A moment bootstrap for the Hubbard model with exchange on the dimerized chain at n = 1

Spin-½ electrons move on an infinite one-dimensional lattice with sites A and B in each cell. Each cell's bonds, with the far end's cell offset in brackets, are of two types:
  α (strong): A–B, with t = 1, J = −0.4
  β (weak): B–A(1), with t = 0.5, J = −0.1
Each site has two bonds.

  H = Σ_bonds [−t T_ij + J S_i·S_j] + Σ_sites (U/2) q_i²,

with T_ij = Σ_σ (c†_iσ c_jσ + h.c.), q_i = n_i − 1 and S_i the spin at i. Here U = 8. There is n = 1 electron per site, and e is the ground-state energy per site. Which families of operators raise the lower bound on e most?

Bounds on e are rounded outwards (lower ones down, upper ones up). Gaps and percentages come from the rounded bounds.

For any operators O_a, the matrix ⟨O_a† O_b⟩ is positive semidefinite. The expectation values (moments) of a ground state averaged over the symmetries of H, particle–hole included, obey this. So the least energy of all symmetric moments that do, and that have the given density, is a lower bound, which a sum of squares certifies. Sites are named by position, so B1 is site B of cell 1. The equation of motion
  [c↑(A1), H] = −0.5 c↑(B0) + 8(n↓(A1) − ½) c↑(A1) − c↑(B1) − 0.05(S(B0)·σ c(A1))↑ − 0.2(S(B1)·σ c(A1))↑
suggests which O to try, with σ the Pauli matrices.

Positive density matrices on single bonds, kept throughout, give e ≥ −0.331903. At that optimum the amplitudes g = ⟨c†_i↑ c_j↑⟩ around a site have Σg² = 2 × 0.309² ≈ 0.191, within Pauli's limit ⟨n↑⟩(1 − ⟨n↑⟩) = 0.500 × 0.500 ≈ 0.250. Operators are taken from windows: those of radius 0 to 6, counted in bonds, around the sites B0 A1 hold 2, 4, 6, 8, 10, 12 and 14 sites. Taking as O every c_i and c†_i in the largest window gains nothing at this precision. That optimum has Σg² = 2 × 0.309² ≈ 0.191. The site is empty, spin up, spin down or doubly occupied with probabilities 0.054, 0.446, 0.446 and 0.054, for which Cauchy–Schwarz allows 0.446(√0.054 + √0.054)² ≈ 0.096, so no state has these moments. Adding b_iσ = (2n_i,−σ − 1)c_iσ gives −0.201885. With windows of radius 0, 1, 2, 3, 5 and 6 this bound is −0.331903, −0.205827, −0.202124, −0.201903, −0.201885 and −0.201885.

Upper bounds come from trial states. Uncorrelated sites, filled at random so as to minimize just the on-site terms, have energy 0. A Hartree–Fock state (local spins up to 0.48, hardly any net spin) gives e ≤ −0.092695. Matrix-product states of bond dimension 16 and 40 give e ≤ −0.111826 and −0.111827. A gap is the distance from a lower bound to −0.111827, relative to the energy 0.111827 gained over the uncorrelated sites.

Each round now tries every remaining family and keeps the best. One-site operators fill the window of radius 5, and the others that of radius 4, which has 9 bonds. Here a pair i, j is a bond; a triple i, j, k is any three connected sites; l is two bonds from i. Adjoints and all spin components are included. The 4-site ρ is the density matrix of the sites A0 B0 A1 B1. A ground state also has ⟨[H, O]⟩ = 0, which is tried for number-conserving O of low degree whose equation needs no new moments. Each entry is the rise of the rounded lower bound, in percent of the distance 0.090058 from −0.201885 to the upper bound, and 0 stands for anything under 0.05.
family | new moments at first | round 1 | round 2 | round 3 | round 4
{n_i, n_i², S_i, c†_i c_j} | 102 | 60.7 | 0.5 | 0 | 0
{c_i c_i, c_i c_j} | 36 | 59.7 | 0.4 | 0 | 0
q_i c_j | 60 | 38.3 | 0.8 | 0.2 | 0.3
S_i c_j | 80 | 90.7 | 2.5 | 2.0 | kept
c†_i c_j c_j | 59 | 36.0 | 1.2 | 0.2 | 0.3
{c†_i b_j, b†_i b_j} | 180 | 1.6 | 0.1 | 0 | 0
S_i b_j | 80 | 89.4 | 3.1 | kept | kept
c†_i c_j c_k | 267 | 5.4 | 0.4 | 0.7 | 0.4
q_i c_l | 58 | 0.2 | 0.1 | 0 | 0
4-site ρ | 264 | 94.2 | kept | kept | kept
⟨[H, O]⟩ = 0 | 0 | no equations | 0 | 0 | 0
Most of what S_i c_j offered in round 1 is also supplied by 4-site ρ. Most of what S_i b_j offered in round 1 is also supplied by 4-site ρ.

In the ladder each row adds to those above it. The last columns are some uncertified means at one optimum. Sums and limits use their unrounded values.
added | moments | largest matrix | seconds for this solve alone | lower bound | gap | q_i² | T_ij on α | S_i·S_j on α | T_ij on β | S_i·S_j on β | Σg² | its Cauchy–Schwarz limit
bonds only | 13 | 4 | <0.1 | −0.331903 | 197% | 0.107 | 1.237 | −0.670 | 1.237 | −0.670 | 0.191 | 0.096
c_i | 24 | 14 | <0.1 | −0.331903 | 197% | 0.107 | 1.237 | −0.670 | 1.237 | −0.670 | 0.191 | 0.096
b_i | 47 | 28 | <0.1 | −0.201885 | 81% | 0.059 | 0.692 | −0.276 | 0.615 | −0.168 | 0.054 | 0.055
4-site ρ | 311 | 36 | 0.3 | −0.117021 | 4.6% | 0.063 | 0.877 | −0.632 | 0.273 | −0.203 | 0.053 | 0.059
S_i b_j | 379 | 46 | 0.4 | −0.114237 | 2.2% | 0.063 | 0.914 | −0.685 | 0.201 | −0.087 | 0.055 | 0.059
S_i c_j | 495 | 64 | 0.5 | −0.112473 | 0.58% | 0.062 | 0.905 | −0.679 | 0.194 | −0.104 | 0.054 | 0.058
c†_i c_j c_k | 946 | 112 | 2 | −0.112105 | 0.25% | 0.061 | 0.903 | −0.679 | 0.188 | −0.096 | 0.053 | 0.058
all the others at once | 1874 | 164 | 6 | −0.112000 | 0.15% | 0.061 | 0.906 | −0.682 | 0.182 | −0.086 | 0.053 | 0.058
A spin with two neighbours has Σ_j S_i·S_j ≥ −1. In the row 'c_i', a site holds a spin with probability 0.892, which allows −0.892, yet the sum is −1.339. The later rows respect this to 0.01.

From the bound −0.112105 after round 4, leaving out S_i c_j costs 0.001461; b_i costs 0.001043; c_i costs 0.001025; S_i b_j costs 0.000842; c†_i c_j c_k costs 0.000368; 4-site ρ costs 0.000115.

Result: −0.112000 ≤ e ≤ −0.111827, a gap of 0.15%. The best mean-field energy found, −0.092695, is too high by 0.019132 to 0.019305.